Lower bounds from smaller clusters, for charges (−1, +4, −1, −1) of masses (10, 3, 1, 1) in a plane

Four point charges move in a continuous plane, with H = Σ pᵢ²/2mᵢ + Σᵢ<ⱼ qᵢqⱼ/rᵢⱼ and ħ = 1. Particles 1 to 4 have charges −1, +4, −1, −1 and masses 10, 3, 1, 1. E is the bottom of the spectrum, at zero total momentum, with identical particles symmetric in space. Labels such as 12 name groups of particles. Bound E by splitting H.

Bounds are rounded outwards (lower ones down, upper ones up). Gaps, and percentages of them, come from the printed numbers.

If H is split into pieces, E is at least the sum of their ground energies. An attraction −g/r with kinetic energy νk²/2, where the momentum k is conjugate to the separation, has the ground energy −2g²/ν. An isolated pair has ν = 1/mᵢ + 1/mⱼ:
attracting pairs | g | ν | energy alone
12 | 4 | 13/30 | −73.85
23, 24 | 4 | 4/3 | −24

Drop the repulsions (13, 14, 34) and divide each particle's kinetic energy equally among its attractions. Rounded down, the pairs get ν₁₂ = 0.2111; ν₂₃ = ν₂₄ = 10/9, so E ≥ −2[16/0.2111 + 2 × 16/(10/9)] ≥ −209.19. Better, particle 2 gives all to 12. Then ν₁₂ = 13/30; ν₂₃ = ν₂₄ = 1, and E ≥ −2[16/(13/30) + 2 × 16/1] ≥ −137.85.

At zero total momentum p₁ can be eliminated, and any combination Σcₙpₙ with cⱼ − cᵢ = 1 (and c₁ = 0) is conjugate to the separation of i and j. A semidefinite program picks
k₁₂ = p₂ + 0.428p₃ + 0.428p₄, ν₁₂ = 0.42
k₂₃ = −0.072p₂ + 0.928p₃ + 0.01p₄, ν₂₃ = 1.186
k₂₄ = −0.072p₂ + 0.01p₃ + 0.928p₄, ν₂₄ = 1.186
To three decimals, Σνk² is 0.432p₂² + 1.098p₃² + 1.098p₄² + 0.199p₂·p₃ + 0.199p₂·p₄ + 0.198p₃·p₄, and twice the kinetic energy is 0.433p₂² + 1.1p₃² + 1.1p₄² + 0.2p₂·p₃ + 0.2p₂·p₄ + 0.2p₃·p₄. Unrounded, the latter minus the former is positive semidefinite. So E ≥ −2[16/0.42 + 2 × 16/1.186] ≥ −130.16.

A triple can also keep part of a repulsion. Each takes a positive part of the kinetic form, which fixes its three ν (rounded here, with their shares of the isolated values; the rest of each is spent in triples that lack that pair). Its energy is at least inf (hφ)/φ for its Hamiltonian h and any φ > 0 (Barta). Here log φ is a polynomial of 255 terms in compactified distances, and Bernstein expansions verify the infimum. With optimized shares:
123 (and likewise 124): potential −2/r₁₂ − 2.2/r₂₃ + 1/r₁₃, with ν₁₂ = 0.2158 (50%), ν₂₃ = 0.6626 (50%), ν₁₃ = 0.4755 (43%). Its pair 12 alone would have −37.07, and the triple is above −43.319.
234: potential −1.8/r₂₃ − 1.8/r₂₄ + 1/r₃₄, with ν₂₃ = 0.6189 (46%), ν₂₄ = 0.6189 (46%), ν₃₄ = 0.9616 (48%). Its pair 23 alone would have −10.47, and the triple is above −15.061.
So E ≥ −2 × 43.319 − 15.061 ≥ −101.70.

From above, 200 correlated Gaussians give E ≤ −100.51, in ball arithmetic. Relative to that energy:
pieces | E ≥ | gap | seconds
pairs, equal shares | −209.19 | 108% | –
pairs, tuned shares | −137.85 | 37% | –
pairs, mixed momenta | −130.16 | 29% | 0.02
triples | −101.70 | 1.2% | 54
Thus −101.70 ≤ E ≤ −100.51, from the row for triples. Triples close 96% of the gap that pairs leave.

The rest is uncertified. The triples' own trial energies add up to −101.19, so up to about 43% of their gap comes from bounding them, and the rest from the splitting. With the repulsions dropped, the best triples would give about −129. In the Gaussian state the repulsion is 17.4 (13, 14) and 5.29 (34), or 77% of the pairs' gap of 29.65. Each triple's mean in that state exceeds its bound. The last column is the loss, relative to |E|, of the best splitting without that triple and its copies.
triple | mean | excess, over all copies | loss without it
123 (×2) | −42.892 | 0.854 | 21%
234 | −14.733 | 0.328 | 5.5%

The relaxations' optimal ⟨1/r⟩, beside the Gaussian state's:
pairs | coupling | pairs' optimum | triples' optimum | Gaussians
12 | −4 | 38.1 | 37 | 36.8
13, 14 | +1 | dropped | 8.7 | 8.72
23, 24 | −4 | 13.5 | 9.7 | 9.55
34 | +1 | dropped | 5.0 | 5.29